The Hartree–Fock weight in F₂BH, from energy moments

F₂BH is planar (yz), with B–H in that order along the twofold axis z. It has B–F = 1.32 Å, B–H = 1.20 Å and ∠FBH = 121°. Ĥ is the Coulomb Hamiltonian of 10 electrons (14 more are frozen) in 9 orbitals: 5a₁² 1b₁² 1a₂² 4b₂² 6a₁² of Hartree–Fock (RHF) in cc-pVDZ, and the span of their 4 most occupied MP2 natural virtuals. Its rounded integrals define a finite-basis problem, not the continuum one. Energies are in mEh, with totals counted from E(RHF) = −224.266 Eh. The Fock levels are 5a₁ −745 (70% on F), 1b₁ −715 (85% on F), 1a₂ −660 (100% on F), 4b₂ −653 (100% on F), 6a₁ −556 (44% on H), 2b₁ 658, 7a₁ 1004, 5b₂ 1167 and 2a₂ 1408. Percentages are uncertified weights of orbitals on sets of like atoms and, below, of vectors in excitations i → a of the RHF determinant (only the largest are listed).

ψ is the lowest of 1368 ¹A₁ states (in C₂v), with energy E₀. Bound w = |⟨Φ|ψ⟩|², for the RHF determinant Φ, from its Lanczos coefficients a_k (diagonal) and b_k, which encode its energy moments, and a sharp floor under the second level. Bounds are rounded outwards. Widths are taken from the printed bounds; other table entries, intermediate steps and diagnostics use unrounded values.

As exceptions, (V/D)², the share of the variance and the share of the slack come from the printed numbers.

The second ¹A₁ level (82% 1b₁ → 2b₁), rounded down, is β = 918. A verified Cholesky factorization of Ĥ − β plus a rank-one term proves that only ψ lies below it (this step needs the whole matrix, and is not timed below). So w is Φ's whole weight below 918. These are the heaviest excitations in ψ, each with the norm V and mean energy D of its part of ĤΦ, and the first-order weight (V/D)² (all uncertified):
excitation | coupling V | energy D | (V/D)² | weight in ψ
1b₁ 1a₂ → 2b₁ 2a₂ | 172 | 3169 | 0.0029 | 0.0038
1a₂ 4b₂ → 2b₁ 7a₁ | 158 | 2465 | 0.0041 | 0.0033
1a₂² → 2b₁² | 103 | 1989 | 0.0027 | 0.0023
5a₁ 4b₂ → 7a₁ 5b₂ | 132 | 3171 | 0.0017 | 0.0019
1b₁² → 2b₁² | 93 | 2058 | 0.0020 | 0.0018

Their V² make up 37% of the variance, b₁² = 495.38². With a₁ = 0, Cantelli's inequality gives w ≥ 918²/(918² + 495.38²) ≈ 0.774. Next, a₂ = 3026.36, so the Ritz values are 1513.18 ∓ √(1513.18² + 495.38²) = −79.02 and 3105.38. As E₀ is below the first, averaging (Ĥ − 3105.38)² in Φ gives w ≤ (495.38² + 3105.38²)/3184.40² ≈ 0.976 (Gauss). For the other side, the pivots of the Lanczos matrix minus β start from d₁ = −918, with d₂ = 3026.36 − 918 + 495.38²/918 = 2375.7. Closing the chain with a* = β + b₂²/d₂ = 918 + 808.20²/2375.7 = 1192.9 makes β an eigenvalue, with the levels −93.9, 918 and 3395.2 (Gauss–Radau) and the lowest eigenvector (1, −0.1896, 0.1191). No spectrum with these moments has less weight below β (Chebyshev–Markov–Stieltjes), so w ≥ 1/(1 + 0.1896² + 0.1191²) ≈ 0.952.

Repeating this for 7 steps (11 ms to find a_k and b_k), the lowest levels also enclose E₀ (Lehmann, Ritz). The last column uses the uncertified w = 0.97116:
k | a_k | b_k | d_k | a* | E₀ ≥ | E₀ ≤ | w ≥ | w ≤ | width/(1 − w)
1 | 0 | 495 | −918 | 651 | −267.4 | 0 | 0.774 | 1 | 7.8
2 | 3026 | 808 | 2376 | 1193 | −94.0 | −79.0 | 0.952 | 0.976 | 0.83
3 | 4838 | 1699 | 3645 | 1710 | −84.3 | −82.4 | 0.9688 | 0.9724 | 0.12
4 | 4444 | 2243 | 2733 | 2759 | −83.44 | −82.99 | 0.9705 | 0.9717 | 0.042
5 | 6038 | 2415 | 3279 | 2697 | −83.25 | −83.13 | 0.97102 | 0.97136 | 0.012
6 | 5117 | 2845 | 2421 | 4262 | −83.216 | −83.177 | 0.97111 | 0.97125 | 0.0049
7 | 7011 | 2810 | 2749 | 3790 | −83.207 | −83.195 | 0.971144 | 0.971192 | 0.0017

At k = 3, 66% of the slack is in the lower bound, whose spectrum puts 0.0059 at 918. The true second level has 0.00045, and the heaviest excited levels have 0.0034 at 2618 (18% 1b₁ 1a₂ → 2b₁ 2a₂), 0.0031 at 2619 (23% 5a₁ 1a₂ → 2b₁ 5b₂) and 0.0057 at 3213 (19% 5a₁ 1a₂ → 7a₁ 2a₂), uncertified. Lowering β to 417 or 117 would leave w ≥ 0.961 or 0.920. Knowing E₀ = −83.20 would give Eckart's w ≥ 918/1001.20 ≈ 0.916, and Gordon's w ≤ 1/(1 + (83.20/495.38)²) ≈ 0.973, and then [0.9685, 0.9716] at k = 2, [0.97084, 0.97126] at k = 3 and [0.97108, 0.97120] at k = 4.

Varying B–F, with new orbitals each time:
B–F | b₁ | a₂ | b₂ | β | w ≥ (Cantelli) | w at k = 2 | w later | heaviest excitation
1.10 Å | 468 | 3066 | 788 | 999 | 0.820 | [0.960, 0.979] | [0.9729, 0.9759] at k = 3 | 0.34% 1b₁ 1a₂ → 2b₁ 2a₂
1.32 Å | 495 | 3026 | 808 | 918 | 0.774 | [0.952, 0.976] | [0.9688, 0.9724] at k = 3 | 0.38% 1b₁ 1a₂ → 2b₁ 2a₂
1.50 Å | 505 | 3019 | 816 | 922 | 0.769 | [0.950, 0.975] | [0.9677, 0.9713] at k = 3 | 0.38% 1b₁ 1a₂ → 2b₁ 2a₂